4 fermions (3 up, 1 down) with Coulomb and linear forces in 2D

In the 2D continuum (ħ = 1), 4 fermions (3 up, 1 down) have H = Σ pᵢ²/2 + Σ (−1/rᵢⱼ + rᵢⱼ/10), with 6 pairs. Bound the lowest energy E at zero total momentum.

Final and intermediate bounds are rounded outwards (lower ones down, upper ones up), with their coefficients rounded in the safe direction. Gaps come from the printed numbers.

1. Hall and Post's identity. At zero total momentum Σ pᵢ² = Σ (pᵢ − pⱼ)²/4, so H is 1/2 of a sum over pairs of h = −∇² − 2/r + r/5. Total spin at least 1 makes at least 3·4·2/8 + 1 = 4 of the 6 pairs triplets on average, and those are odd in r. Odd levels lie higher, so that least number is the worst case.

2. A Coulomb envelope. Positive powers of r are convex in 1/r, so they lie above their tangents, and −∇² − g/r ≥ −g²/(2ℓ + 1)² at angular momentum ℓ.
Touching at r = 0.2, h ≥ −∇² + 0.08 − 2.008/r ≥ 0.08 − 2.008²/1 ≥ −3.9521 for even pairs.
Touching at r = 2, h ≥ −∇² + 0.8 − 2.8/r ≥ 0.8 − 2.8²/9 ≥ −0.0712 for odd pairs.
So E ≥ (−3.9521) + 2(−0.0712) ≥ −4.095.

3. Local energies. If φu > 0 and Q = r(h − ε)(φu)/φ ≥ 0, then h ≥ ε at that angular momentum, by Barta's inequality. The polynomial u is the series solution of Q = 0, cut off and rounded down.
Even pairs are lowest at ℓ = 0.
ε = −3.920, φ = exp(−2.2r): Q = −ru″ − (1 − 4.4r)u′ + (0.2 − 0.92r + 0.2r²)u.
Then u = 1 + 0.2r gives Q ≥ 0.016r² + 0.04r³ ≥ 0.
Odd pairs are lowest at ℓ = 1.
ε = −0.01, φ = r·exp(−1.1r): Q = −ru″ − (3 − 2.2r)u′ + (1.3 − 1.2r + 0.2r²)u.
Then u = 1 + 0.43r gives Q ≥ 0.01 + 0.305r − 0.316r² + 0.086r³ ≥ 0, as 0.316² ≤ 4·0.305·0.086.
ε = 0.024, φ = r·exp(−1.3r): Q = −ru″ − (3 − 2.6r)u′ + (1.9 − 1.714r + 0.2r²)u.
Then u = 1 + 0.6333r + 0.1419r² gives Q ≥ 0.0001 + 0.00065r + 0.12201r² − 0.11656r³ + 0.02838r⁴ ≥ 0, as 0.11656² ≤ 4·0.12201·0.02838.
The first polynomials give E ≥ (−3.920) + 2(−0.01) = −3.94, and the last E ≥ (−3.920) + 2·0.024 = −3.872.

4. A trial state. Fill the unit oscillator's orbitals, labelled by right and left circular quanta: (0,0) (1,0) (0,1) for spin up; (0,0) for spin down. The pair distribution follows from the form factors ⟨a|e^(ik·r)|b⟩, quoted without e^(−x/2), where x = k²/2. Each mode contributes the Laguerre polynomial Lₙ(y) on the diagonal, and the squared modulus (m!/n!)y^(n−m)[Lₘ^(n−m)(y)]² between m < n quanta, with y = x/2. The squared form factors between different orbitals are x/2 for (0,0)(1,0), (0,0)(0,1); x²/4 for (1,0)(0,1).
The diagonal form factors sum to 4 − x, whose square is 16 − 8x + x².
Exchange removes the sum of all squared moduli, 3 + x² (spin up) and 1 (spin down).
Halving the rest, Σ⟨e^(ik·rᵢⱼ)⟩ = (6 − 4x)e^(−x). By Fourier transformation, xʲe^(−x) adds to ⟨rˢ⟩ the Gaussian's value times (−s/2)(1 − s/2)…(j − 1 − s/2).
In Σ⟨1/rᵢⱼ⟩ the powers of x count as 1, 1/2 times √(π/2), which gives (6 − 2)·√(π/2) ≥ 5.0132.
In Σ⟨rᵢⱼ⟩ the powers of x count as 1, −1/2 times √(π/2), which gives (6 + 2)·√(π/2) ≤ 10.027.
No particle can lose a quantum, so the centre of mass is in its ground state, and the relative motion has the oscillator energy 2 + 3 = 5, half of it kinetic.

5. The upper bound. Stretching that state by t gives ⟨H⟩ ≤ 5/(2t²) − 5.0132/t + 1.0027t. At t = 0.87, E ≤ −1.587.

Result: −3.872 ≤ E ≤ −1.587. Relative to the trial state's kinetic energy, (5/2)/0.87² ≈ 3.30, the gaps are 76.0% (Coulomb envelope), 71.3% (first polynomial) and 69.2% (last polynomial). The pair's numerical solution, which guided each ε, would give −3.814 (uncertified).

Second case. 4 fermions (3 up, 1 down) have H = Σ pᵢ²/2 + Σ (−1/rᵢⱼ + rᵢⱼ/4), with 6 pairs.

1. Hall and Post's identity. At zero total momentum Σ pᵢ² = Σ (pᵢ − pⱼ)²/4, so H is 1/2 of a sum over pairs of h = −∇² − 2/r + r/2. Total spin at least 1 makes at least 3·4·2/8 + 1 = 4 of the 6 pairs triplets on average, and those are odd in r.

2. A Coulomb envelope.
Touching at r = 0.2, h ≥ −∇² + 0.2 − 2.02/r ≥ 0.2 − 2.02²/1 ≥ −3.881 for even pairs.
Touching at r = 1.5, h ≥ −∇² + 1.5 − 3.125/r ≥ 1.5 − 3.125²/9 ≥ 0.414 for odd pairs.
So E ≥ (−3.881) + 2·0.414 ≥ −3.06.

3. Local energies.
Even pairs are lowest at ℓ = 0.
ε = −3.80, φ = exp(−2.4r): Q = −ru″ − (1 − 4.8r)u′ + (0.4 − 1.96r + 0.5r²)u.
Then u = 1 + 0.4r gives Q ≥ 0.12r − 0.284r² + 0.2r³ ≥ 0, as 0.284² ≤ 4·0.12·0.2.
ε = −3.765, φ = exp(−2.6r): Q = −ru″ − (1 − 5.2r)u′ + (0.6 − 2.995r + 0.5r²)u.
Then u = 1 + 0.6r + 0.12r² gives Q ≥ 0.005r + 0.023r² − 0.0594r³ + 0.06r⁴ ≥ 0, as 0.0594² ≤ 4·0.023·0.06.
Odd pairs are lowest at ℓ = 1.
ε = 0.50, φ = r·exp(−1.3r): Q = −ru″ − (3 − 2.6r)u′ + (1.9 − 2.19r + 0.5r²)u.
Then u = 1 + 0.63r gives Q ≥ 0.01 + 0.645r − 0.880r² + 0.315r³ ≥ 0, as 0.880² ≤ 4·0.645·0.315.
ε = 0.57, φ = r·exp(−1.6r): Q = −ru″ − (3 − 3.2r)u′ + (2.8 − 3.13r + 0.5r²)u.
Then u = 1 + 0.933r + 0.308r² gives Q ≥ 0.001 + 0.004r + 0.4133r² − 0.4976r³ + 0.154r⁴ ≥ 0, as 0.4976² ≤ 4·0.4133·0.154.
ε = 0.594, φ = r·exp(−1.9r): Q = −ru″ − (3 − 3.8r)u′ + (3.7 − 4.204r + 0.5r²)u.
Then u = 1 + 1.233r + 0.6304r² + 0.1626r³ gives Q ≥ 0.001 + 0.0003r + 0.000988r² + 0.42155r³ − 0.36838r⁴ + 0.0813r⁵ ≥ 0, as 0.36838² ≤ 4·0.42155·0.0813.
The first polynomials give E ≥ (−3.80) + 2·0.50 = −2.8, and the last E ≥ (−3.765) + 2·0.594 ≥ −2.58.

4. A trial state. As in the last case.

5. The upper bound. Stretching that state by t gives ⟨H⟩ ≤ 5/(2t²) − 5.0132/t + 2.5068t. At t = 0.8, E ≤ −0.35.

Result: −2.58 ≤ E ≤ −0.35. Relative to the trial state's kinetic energy, (5/2)/0.8² ≈ 3.91, the gaps are 69.3% (Coulomb envelope), 62.7% (first polynomial) and 57.0% (last polynomial). The pair's numerical solution would give −2.51 (uncertified).